Weighted cluster bounds for the extended Hubbard model of poly(vinylidene ethynylene)

An infinite chain of C4H2 units is modelled by one π orbital on each of the sites A, B, C, D (carbon). Each cell's bonds, with the far end's cell offset in brackets, are of three types:
  α: C–D, with t = 3
  β: A–B, with t = 2.6
  γ: A–C, D–A(1), with t = 2.2
Coordination numbers are 3 for A, 1 for B, and 2 for C and D.

  H = Σ_bonds [−t T_ij + V q_i q_j] + Σ_sites (U/2) q_i²,

with T_ij = Σ_σ (c†_iσ c_jσ + h.c.) and q_i = n_i − 1. Here V = 2 and U = 8. Energies are in eV. There is n = 1 electron per site, and e is the ground-state energy per site. How well do clusters of 2 to 8 sites bound e from below?

Bounds are rounded outwards (lower ones down, upper ones up), and levels are rounded down unless marked “about”. Unless stated otherwise, gaps and percentages come from the printed numbers.

Single bonds. Sharing each site's terms equally among its bonds writes H as a sum of two-site operators h.
  α, 1 per cell (1 = C, 2 = D): h = −3 T_12 + 2 q_1 q_2 + 2(q_1² + q_2²). With N = 0 to 4 electrons the lowest levels are 6, −1, 1 − √37 ≥ −5.0828, −1 and 6.
  β, 1 per cell (1 = A, 2 = B): h = −2.6 T_12 + 2 q_1 q_2 + (4/3) q_1² + 4 q_2². The levels are 22/3, 8/3 − (1/15)√1921 ≥ −0.2553, −3.7939, 8/3 − (1/15)√1921 ≥ −0.2553 and 22/3.
  γ, 2 per cell (1 = A, 2 = C): h = −2.2 T_12 + 2 q_1 q_2 + (4/3) q_1² + 2 q_2². The levels are 16/3, 5/3 − (1/15)√1114 ≥ −0.5585, 2/3 − (2/15)√1114 ≥ −3.7836, 5/3 − (1/15)√1114 ≥ −0.5585 and 16/3.
The minima add, so e ≥ [−5.0828 − 3.7939 + 2 × (−3.7836)]/4 ≥ −4.1110.

Upper bounds come from trial states. Uncorrelated sites, filled at random so as to minimize just the on-site terms, have energy 0. A Hartree–Fock state in a doubled cell (local spins up to 0.33, hardly any net spin) gives e ≤ −1.7223. Matrix-product states of bond dimension 16 and 40 give e ≤ −1.9900 and −1.9914. A gap is the distance from a lower bound to −1.9914, relative to the energy 1.9914 gained over the uncorrelated sites.

Anderson's clusters. Averaging a ground state over the lattice's symmetries keeps its energy and gives equivalent terms equal means. The equivalent sites are C ~ D. So if a cluster operator h has the same total coefficient, for each type of term, as one cell of H, then 4e = ⟨h⟩, which is at least the lowest level λ of h over all sectors of particle number and Sᶻ. Particle–hole symmetry makes a chemical potential unnecessary. A cluster's means refer to the lowest state of h, or to a mixture if there are several. Several clusters (I, II, …) may share h, and then their λ add. In equal sharing, each of them counts once for every symmetric copy that it has per cell. The table gives the lower bound on e when each total is shared equally, and when the shares are optimized. Sites are named by position, so B1 is site B of cell 1.
row | sites | shape | bonds | largest sector | equal weights | optimized | gap | seconds
(a) | A0 C0 D0; A0 B0 C0 | path; path | 1α 1γ; 1β 1γ | 9 | −2.6252 | −2.4027 | 21% | 0.1
(b) | A0 B0 C0 D0 | path | 1α 1β 1γ | 36 | −2.4418 | −2.3378 | 17% | <0.1
(c) | C0 D0 A1 B1 C1 | tree | 1α 1β 2γ | 100 | −2.3298 | −2.1144 | 6.2% | 0.1
(d) | C0 D0 A1 B1 C1 D1 | tree | 2α 1β 2γ | 400 | −2.1247 | −2.0888 | 4.9% | 0.2
(e) | A0 C0 D0 A1 B1 C1 D1 | tree | 2α 1β 3γ | 1225 | −2.2524 | −2.0072 | 0.79% | 2
(f) | D0 A1 B1 C1 D1 A2 B2 C2 | tree | 1α 2β 4γ | 4900 | −2.3582 | −2.0052 | 0.69% | 9
With equal weights (e) and (f) each lose to some smaller cluster. Optimized, (c) with 5 sites beats every equal-weight row.

Number the sites as listed, from 1. Row (a) has bonds α 23, γ 12 in I and β 12, γ 13 in II. Its optimized weights round to
  h on I = −3 T_23 − 2.34 T_12 + 0.42 q_1² + 8.03 q_2² + 0.51 q_3² + 2 q_2 q_3 + 3.94 q_1 q_2.
  h on II = −2.6 T_12 − 2.06 T_13 + 3.58 q_1² + 4 q_2² − 0.54 q_3² + 2 q_1 q_2 + 0.06 q_1 q_3.
With 0, 1, 2, … electrons the lowest levels are about 14.90, −0.29, −5.158, −5.156, −5.158, −0.29, 14.90 on I; 9.10, 0.45, −4.452, −4.455, −4.452, 0.45, 9.10 on II. The proved minima give e ≥ [−5.1582 − 4.4546]/4 = −2.4032. A separate certificate, not shown, has less rounded coefficients, and its own minima over all particle numbers give −2.4027.

Row (c) has bonds α 12, β 34, γ 23 35. Its optimized weights round to
  h = −3 T_12 − 2.6 T_34 − 3.11 T_23 − 1.29 T_35 + 4 q_3² + 4 q_4² + 1.14 q_1² + 7 q_2² − 0.14 q_5² + 2 q_1 q_2 + 2 q_3 q_4 + 3.09 q_2 q_3 + 0.91 q_3 q_5.
The levels are about 24.00, 8.89, −1.21, −5.76, −8.460, −8.457, −8.460, −5.76, −1.21, 8.89, 24.00. The proved minimum gives e ≥ −8.4603/4 ≥ −2.1151. A separate certificate with less rounded coefficients gives −2.1144.

Row (d) has bonds α 12 56, β 34, γ 23 35. Its optimized weights round to
  h = −3(T_12 + T_56)/2 − 2.6 T_34 − 4.4(T_23 + T_35)/2 + 4 q_3² + 4 q_4² − 0.22(q_1² + q_6²)/2 + 8.22(q_2² + q_5²)/2 + 2(q_1 q_2 + q_5 q_6)/2 + 2 q_3 q_4 + 4(q_2 q_3 + q_3 q_5)/2.
The levels are about 24.00, 11.23, 2.25, −2.78, −6.13, −7.48, −8.355, −7.48, −6.13, −2.78, 2.25, 11.23, 24.00. The proved minimum gives e ≥ −8.3552/4 = −2.0888.

Row (e) has bonds α 23 67, β 45, γ 12 34 46. In its certificate, h is the sum over rows of the coefficient times the average of the operators.
operators | equal share | mean at equal shares (uncertified) | optimized coefficient, rounded
T_ij on α bonds, total −3:
  T_23 | 1/2 | 1.17 | −2.72
  T_67 | 1/2 | 1.72 | −0.28
T_ij on γ bonds, total −4.4:
  T_12 | 1/3 | 1.38 | −0.99
  T_34 | 1/3 | 0.66 | −2.23
  T_46 | 1/3 | 0.55 | −1.18
q_i² on A, total 4:
  q_1² | 1/2 | 0.23 | −0.04
  q_4² | 1/2 | 0.38 | 4.04
q_i² on C and D, total 8:
  q_2² | 1/4 | 0.35 | 3.41
  q_3² | 1/4 | 0.25 | 4.32
  q_6² | 1/4 | 0.31 | 0.39
  q_7² | 1/4 | 0.28 | −0.12
q_i q_j on α bonds, total 2:
  q_2 q_3 | 1/2 | −0.15 | 2.32
  q_6 q_7 | 1/2 | −0.26 | −0.32
q_i q_j on γ bonds, total 4:
  q_1 q_2 | 1/3 | −0.19 | 0.74
  q_3 q_4 | 1/3 | −0.07 | 2.07
  q_4 q_6 | 1/3 | −0.06 | 1.19
The terms that leave no choice add −2.6 T_45 + 4 q_5² + 2 q_4 q_5.
The levels are about 24.00, 11.54, 1.95, −3.76, −7.73, −7.95, −8.027, −8.029, −8.027, −7.95, −7.73, −3.76, 1.95, 11.54, 24.00. The proved minimum gives e ≥ −8.0292/4 = −2.0073. A separate certificate with less rounded coefficients gives −2.0072. Equal weights let ⟨T_12⟩ exceed ⟨T_46⟩ by 0.83, and the optimum brings both to about 0.65.

Reweighting (e) gains 0.2452, or 94% of its gap at equal weights. By the unrounded bounds of separate runs, reweighting only q_i² gives 29% of that gain, only T_ij gives 28% and only q_i q_j gives 15%. Reweighting all but q_i² gives 33%, all but T_ij gives 82% and all but q_i q_j gives 98%.

The gap 0.0158 of (e) splits among the terms of H by the difference of their uncertified means:
term | coefficient per site | mean in the bound | in the best trial state | part of the gap
T_ij on α bonds | −0.75 | 1.6241 | 1.6419 | −0.0134
T_ij on β bonds | −0.65 | 1.5213 | 1.5756 | −0.0353
T_ij on γ bonds | −1.1 | 0.6486 | 0.5858 | 0.0691
q_i² on A | 1 | 0.3220 | 0.3179 | −0.0041
q_i² on B | 1 | 0.2490 | 0.2545 | 0.0055
q_i² on C and D | 2 | 0.3159 | 0.3117 | −0.0084
q_i q_j on α bonds | 0.5 | −0.2399 | −0.2427 | −0.0014
q_i q_j on β bonds | 0.5 | −0.2045 | −0.2161 | −0.0058
q_i q_j on γ bonds | 1 | −0.0675 | −0.0579 | 0.0096

Result: −2.0052 ≤ e ≤ −1.9914 eV, a gap of 0.69%. The lower bound comes from row (f), by a separate certificate that is not shown. The best mean-field energy found, −1.7223, is too high by 0.2691 to 0.2829.